Temple's bound with a proved gap for a 12-site piece of the triangular lattice in the Hubbard model

The sites, with one orbital each, lie on a triangular grid:

 1   2       3
   4   5   6   7   8
         9  10  11
          12

The 20 nearest-neighbour bonds are 1–2, 4–5–6–7–8, 9–10–11, 1–4, 2–4, 2–5, 3–6, 3–7, 5–9, 6–9, 6–10, 7–10, 7–11, 8–11, 9–12 and 10–12. The Hamiltonian is H = −t Σ hᵢⱼ + Σ εᵢnᵢ + U Σ nᵢ↑nᵢ↓, where hᵢⱼ = Σσ (c†ᵢσ cⱼσ + h.c.) hops along a bond. Here t = −1 and U = 1.5, so energies are in units of |t|. The site energy εᵢ is −1 on site 9, and 0 elsewhere.

With five electrons and total spin 1/2, this finite lattice model has 8,580 multiplets, with energies E₀ ≤ E₁ ≤ …. We bound E₀ from both sides, using only products of the Hamiltonian with vectors.

Bounds are rounded outwards: lower ones (including Temple's ρ) down, and upper ones (the mean energies) up. Differences and percentages come from the printed numbers.

Temple's inequality says that a state with mean energy m and variance σ² gives E₀ ≥ m − σ²/(ρ − m), provided that m < ρ ≤ E₁. It follows from ⟨(H − E₀)(H − ρ)⟩ ≥ 0. A Ritz value for E₁ is an upper bound, so it can't serve as ρ. But the repulsion is positive, so no level Eⱼ falls as U grows, and at U = 0 all are known. The one-electron levels are −2.3691, −2.0851, −1.8062, −1.3331, −1, −0.8954, −0.5223, 0.1707, 1.0055, 1.5161, 2.6015 and 3.7174. Listing their occupations from the lowest up, the free doublets begin:

level | occupations | energy
E₀ | 221 | −10.7146
E₁ | 212 | −10.4357
E₂ | 2201 | −10.2415
E₃ | 122 | −10.1517
E₄–E₅ | 2111 | −9.9626
E₆ | 22001 | −9.9084
E₇ | 220001 | −9.8038
E₈ | 2021 | −9.6837
E₉–E₁₀ | 1211 | −9.6786
E₁₁–E₁₂ | 21101 | −9.6295
E₁₃–E₁₄ | 211001 | −9.5249
E₁₅ | 2102 | −9.4895
E₁₆ | 2200001 | −9.4307
E₁₇–E₁₈ | 1121 | −9.3997
E₁₉ | 20201 | −9.3506
E₂₀–E₂₁ | 12101 | −9.3455
E₂₂ | 202001 | −9.2460
E₂₃–E₂₄ | 121001 | −9.2409
E₂₅ | 2012 | −9.2106
E₂₆ | 1202 | −9.2055
E₂₇–E₂₈ | 21011 | −9.1564
E₂₉–E₃₀ | 2110001 | −9.1518
E₃₁ | 0221 | −9.1157
E₃₂–E₃₃ | 11201 | −9.0666
E₃₄–E₃₅ | 210101 | −9.0518
E₃₆–E₃₇ | 112001 | −8.9620

The free E₁ gives ρ = −10.436, but at U = 1.5 the best trial state has m = −9.7575009, which is above it. So start from E₃₆ ≥ −8.962 and raise U in steps, with the start and the steps planned from the numerical low spectrum up to the final U. Eⱼ ≥ x means that at most j levels lie below x, so finding i of them in a window under x leaves at most j − i below the window, there and at all larger U. Residuals verify each value to 10⁻⁴ (1.3 s in all, without the planning).

U | known | eigenvalues found below that | conclusion
0.1 | E₃₆ ≥ −8.962 | −8.9813, −8.9873, −9.0101, −9.0283, −9.0525, −9.0782, −9.0859, −9.0975, −9.1048, −9.1355, −9.1388, −9.1775, −9.1793, −9.1823 | E₂₂ ≥ −9.183
0.25 | E₂₂ ≥ −9.183 | −9.1928, −9.2123, −9.2261, −9.2278, −9.2409, −9.2707, −9.3135, −9.3567, −9.3708 | E₁₃ ≥ −9.371
0.45 | E₁₃ ≥ −9.371 | −9.3773, −9.3793, −9.3841, −9.4120, −9.4236, −9.4542 | E₇ ≥ −9.455
0.65 | E₇ ≥ −9.455 | −9.4735, −9.52892 | E₅ ≥ −9.530
0.8 | E₅ ≥ −9.530 | −9.5357 | E₄ ≥ −9.536
0.95 | E₄ ≥ −9.536 | −9.5542, −9.6254 | E₂ ≥ −9.626
1.45 | E₂ ≥ −9.626 | −9.6398 | E₁ ≥ −9.640

So ρ = −9.640 is valid at U = 1.5, whereas such a chain from E₂₇ or E₃₂ is estimated to end near −9.74. The trial states are Lanczos vectors grown from the free ground doublet, which has Σ⟨nᵢ↑nᵢ↓⟩ = 3×0.003 + 0.008 + 0.086 + 0.161 + 0.017 + 0.004 + 0.403 + 0.106 + 0.007 + 0.028 = 0.829, and so m ≈ −10.7146 + 1.5×0.829. The tridiagonal matrix begins with −9.47, −3.91, −2.18, −1.46, 1.22 on its diagonal and 0.96, 3.38, 3.80, 4.66 beside it. Lehmann's bound is Temple's for the vector of the same Krylov space that makes it highest. Widths are shares of the 0.288 that m gains in all.

Lanczos steps | m ≥ E₀ | σ² | ρ − m | Temple | width | Lehmann | width
0 | −9.470 | 0.920 | −0.170 | no bound | – | no bound | –
1 | −9.631 | 0.313 | −0.009 | no bound | – | no bound | –
2 | −9.6873 | 0.141 | 0.0473 | −12.67 | 1036% | −11.86 | 754%
3 | −9.7118 | 0.0916 | 0.0718 | −10.99 | 444% | −10.42 | 246%
4 | −9.724 | 0.0574 | 0.084 | −10.41 | 238% | −10.05 | 113%
6 | −9.738 | 0.0245 | 0.098 | −9.99 | 88% | −9.835 | 34%
8 | −9.744 | 0.0159 | 0.104 | −9.90 | 54% | −9.786 | 15%
10 | −9.7493 | 0.0120 | 0.1093 | −9.86 | 38% | −9.771 | 7.5%
12 | −9.751 | 0.00558 | 0.111 | −9.802 | 18% | −9.764 | 4.5%
15 | −9.7543 | 0.004653 | 0.1143 | −9.796 | 14% | −9.7593 | 1.7%
20 | −9.7570 | 0.00155 | 0.1170 | −9.771 | 4.9% | −9.7582 | 0.42%
25 | −9.75748 | 0.0000894 | 0.11748 | −9.75825 | 0.27% | −9.75770 | 0.076%
30 | −9.7575009 | 0.0000037 | 0.1175009 | −9.757533 | 0.011% | −9.757514 | 0.0045%

Taking E₀ ≈ −9.7575009, after 10 steps the upper bound is off by 0.0082 and Temple's by 0.10. The inequality allows the admixed states to sit at ρ, 0.118 above E₀, while their typical excitation energy σ²/(m − E₀) is 0.0120/0.0082 ≈ 1.5. The numerical E₁ ≈ −9.620 in place of ρ would narrow Temple's last bracket by a factor of 1.17. Temple's last bound is −9.757533, and Lehmann's best gives −9.757514 ≤ E₀ ≤ −9.7575009. This doublet is nondegenerate, with the next at least 0.1175009 higher.